Charge transfer with four strictly correlated electrons on 8 sites of a simple cubic lattice

A finite lattice model has four electrons, at most one per site. The sites are A (0,0,0), B (1,0,0), C (3,0,0), D (4,0,0), E (4,1,0), F (4,0,1), G (4,1,1), H (4,1,2). The Coulomb pair energy 60/r is rounded to w = 60, 42, 35, 30, 27, 24, 20, 19, 18, 16, 15, 15, 14, 13 at squared distances r² = 1, 2, 3, 4, 5, 6, 9, 10, 11, 14, 16, 17, 18, 21. For 0 ≤ x ≤ 0.8 the mean occupations are ρ = A x, B 0.3, C 0.7, D 0.8 − x, E 0.8 − x, F 0.6, G 0.6, H 0.2 + x. A plan is a mixture of configurations (lists of occupied sites) with these means, and V(x) is the least mean repulsion of any plan.

The pair energies are
   B  C  D  E  F  G  H
A 60 20 15 15 15 14 13
B    30 20 19 19 18 16
C       60 42 42 35 24
D          60 60 42 27
E             42 60 30
F                60 42
G                   60

Lower bounds. For a potential u on the sites, let c be the least of repulsion minus summed u over the 70 configurations. Averaging over a plan gives V(x) ≥ c + Σ u_i ρ_i(x), a line of slope u_A + u_H − u_D − u_E. Each u below is optimal at the stated x, and a configuration that attains c is in brackets.
1. At x = 0, u = (0, 19, 99, 134, 113, 113, 112, 56) has c = 186 − 345 = −159 (ACDG) and Σuρ = 418.8 − 191x, so V ≥ 259.8 − 191x.
2. At x = 0.8, u = (0, 17, 8, 8, 3, 40, 50, 29) has c = 186 − 107 = 79 (ABFG) and Σuρ = 79.3 + 18x, so V ≥ 158.3 + 18x.
3. Lines 1 and 2 cross at x ≈ 0.49, where u = (0, 17, 71, 78, 66, 78, 81, 51) has c = 186 − 230 = −44 (ACDG) and Σuρ = 275.6 − 93x, so V ≥ 231.6 − 93x.
4. Lines 1 and 3 cross at x ≈ 0.29, where u = (0, 19, 82, 97, 96, 96, 119, 60) has c = 186 − 298 = −112 (ACDG) and Σuρ = 358.5 − 133x, so V ≥ 246.5 − 133x.
5. Lines 2 and 3 cross at x ≈ 0.66, where u = (0, 17, 65, 65, 60, 97, 107, 77) has c = 186 − 269 = −83 (ACFG) and Σuρ = 288.4 − 48x, so V ≥ 205.4 − 48x.
6. Lines 1 and 4 cross at x ≈ 0.23, where u = (0, 19, 99, 131, 113, 113, 121, 62) has c = 186 − 351 = −165 (ACDG) and Σuρ = 423 − 182x, so V ≥ 258 − 182x.
7. Lines 3 and 4 cross at x ≈ 0.37, where u = (0, 18, 72, 87, 86, 87, 101, 51) has c = 186 − 260 = −74 (ACDG) and Σuρ = 317.2 − 122x, so V ≥ 243.2 − 122x.
8. Lines 3 and 5 cross at x ≈ 0.58, where u = (0, 12, 66, 71, 66, 78, 88, 58) has c = 144 − 190 = −46 (ACEH) and Σuρ = 270.6 − 79x, so V ≥ 224.6 − 79x.
9. Lines 2 and 5 cross at x ≈ 0.71, where u = (0, 17, 17, 17, 12, 49, 59, 29) has c = 186 − 125 = 61 (ABFG) and Σuρ = 110.8, so V ≥ 171.8.
10. Lines 4 and 6 cross at x ≈ 0.23, where u = (0, 19, 84, 101, 98, 98, 121, 62) has c = 186 − 306 = −120 (ACDG) and Σuρ = 367.5 − 137x, so V ≥ 247.5 − 137x.
11. Lines 5 and 8 cross at x ≈ 0.62, where u = (0, 17, 71, 71, 66, 97, 107, 77) has c = 186 − 275 = −89 (ACFG) and Σuρ = 302.2 − 60x, so V ≥ 213.2 − 60x.

Upper bounds. At both ends, and wherever the highest line changes, a plan attains it:
x = 0: 0.3 CDEG + 0.2 BDEF + 0.2 CDFG + 0.2 CEFH + 0.1 BDEG costs 0.3·299 + 0.2·220 + 0.2·299 + 0.2·222 + 0.1·219 = 259.8.
Lines 1 and 6, x = 1.8/9 = 0.2: 0.4 CEFH + 0.2 ACDG + 0.2 BDEG + 0.1 BDFG + 0.1 CDFG costs 0.4·222 + 0.2·186 + 0.2·219 + 0.1·219 + 0.1·299 = 221.6.
Lines 6 and 10, x = 10.5/45 = 7/30: 0.4 CEFH + 7/30 ACDG + 1/6 BDFG + 2/15 BDEG + 1/30 CDGH + 1/30 CEFG costs 0.4·222 + (7/30)·186 + (1/6)·219 + (2/15)·219 + (1/30)·248 + (1/30)·281 = 3233/15.
Lines 10 and 4, x = 1/4 = 0.25: 0.4 CEFH + 0.25 ACDG + 0.15 BDFG + 0.1 BDEG + 0.05 BDGH + 0.05 CEFG costs 0.4·222 + 0.25·186 + 0.15·219 + 0.1·219 + 0.05·183 + 0.05·281 = 213.25.
Lines 4 and 7, x = 3.3/11 = 0.3: 0.4 CEFH + 0.3 ACDG + 0.1 BDFG + 0.1 BDGH + 0.1 BEFG costs 0.4·222 + 0.3·186 + 0.1·219 + 0.1·183 + 0.1·218 = 206.6.
Lines 7 and 3, x = 11.6/29 = 0.4: 0.3 CEFH + 0.2 ACDG + 0.2 ACFG + 0.2 BDGH + 0.1 BEFH costs 0.3·222 + 0.2·186 + 0.2·186 + 0.2·183 + 0.1·168 = 194.4.
Lines 3 and 8, x = 7/14 = 0.5: 0.3 ACFG + 0.3 BDGH + 0.2 CEFH + 0.1 ACEH + 0.1 ACFH costs 0.3·186 + 0.3·183 + 0.2·222 + 0.1·144 + 0.1·156 = 185.1.
Lines 8 and 11, x = 11.4/19 = 0.6: 0.2 ACFG + 0.2 ACFH + 0.2 ACGH + 0.2 BDGH + 0.1 BEFH + 0.1 CEFH costs 0.2·186 + 0.2·156 + 0.2·166 + 0.2·183 + 0.1·168 + 0.1·222 = 177.2.
Lines 11 and 5, x = 7.8/12 = 0.65: 0.25 ACFH + 0.25 ACGH + 0.15 ACFG + 0.15 BDGH + 0.15 BEFH + 0.05 CFGH costs 0.25·156 + 0.25·166 + 0.15·186 + 0.15·183 + 0.15·168 + 0.05·263 = 174.2.
Lines 5 and 9, x = 33.6/48 = 0.7: 0.3 ACFH + 0.3 ACGH + 0.1 ACFG + 0.1 BDGH + 0.1 BEFH + 0.1 BFGH costs 0.3·156 + 0.3·166 + 0.1·186 + 0.1·183 + 0.1·168 + 0.1·215 = 171.8.
Lines 9 and 2, x = 13.5/18 = 0.75: 0.35 ACFH + 0.35 ACGH + 0.15 BFGH + 0.05 ABFG + 0.05 BDGH + 0.05 BEFH costs 0.35·156 + 0.35·166 + 0.15·215 + 0.05·186 + 0.05·183 + 0.05·168 = 171.8.
x = 0.8: 0.4 ACGH + 0.3 ACFH + 0.2 BFGH + 0.1 ABFH costs 0.4·166 + 0.3·156 + 0.2·215 + 0.1·165 = 172.7.
Mixing neighbouring plans attains it in between, so V is exact throughout. Its greatest sag below its end-to-end chord is 21.85, and relative to that the largest gap was 89% with 2 lines, 16% with 3 or 4, 5.3% with 5 to 7, 3.0% with 8 and 1.7% with 9 or 10.

At a kink two potentials are optimal, so their difference stops a combination of counts n from fluctuating:
x | slope | in every optimal plan
0.2 | −191 → −182 | 3n(G) + 2n(H) − n(D) = 2, and also n(GH) = 1
7/30 | −182 → −137 | 2n(D) + n(CEF) = 3
0.25 | −137 → −133 | n(AB) − n(D) = 0
0.3 | −133 → −122 | 10n(A) + 9n(B) + n(FH) − 8n(G) = 2, and also n(AFGH) = 2
0.4 | −122 → −93 | 20n(AH) + 19n(BC) + 11n(DF) = 50, and also n(AH) = 1
0.5 | −93 → −79 | 7n(GH) − 5n(BC) − 7n(D) = 2
0.6 | −79 → −60 | 19n(FGH) + 5n(BC) = 43
0.65 | −60 → −48 | n(CDE) = 1
0.7 | −48 → 0 | n(AB) = 1
0.75 | 0 → 18 | n(ABH) = 2
For any bias b between −48 and 0, V(x) − bx is least at x = 0.7.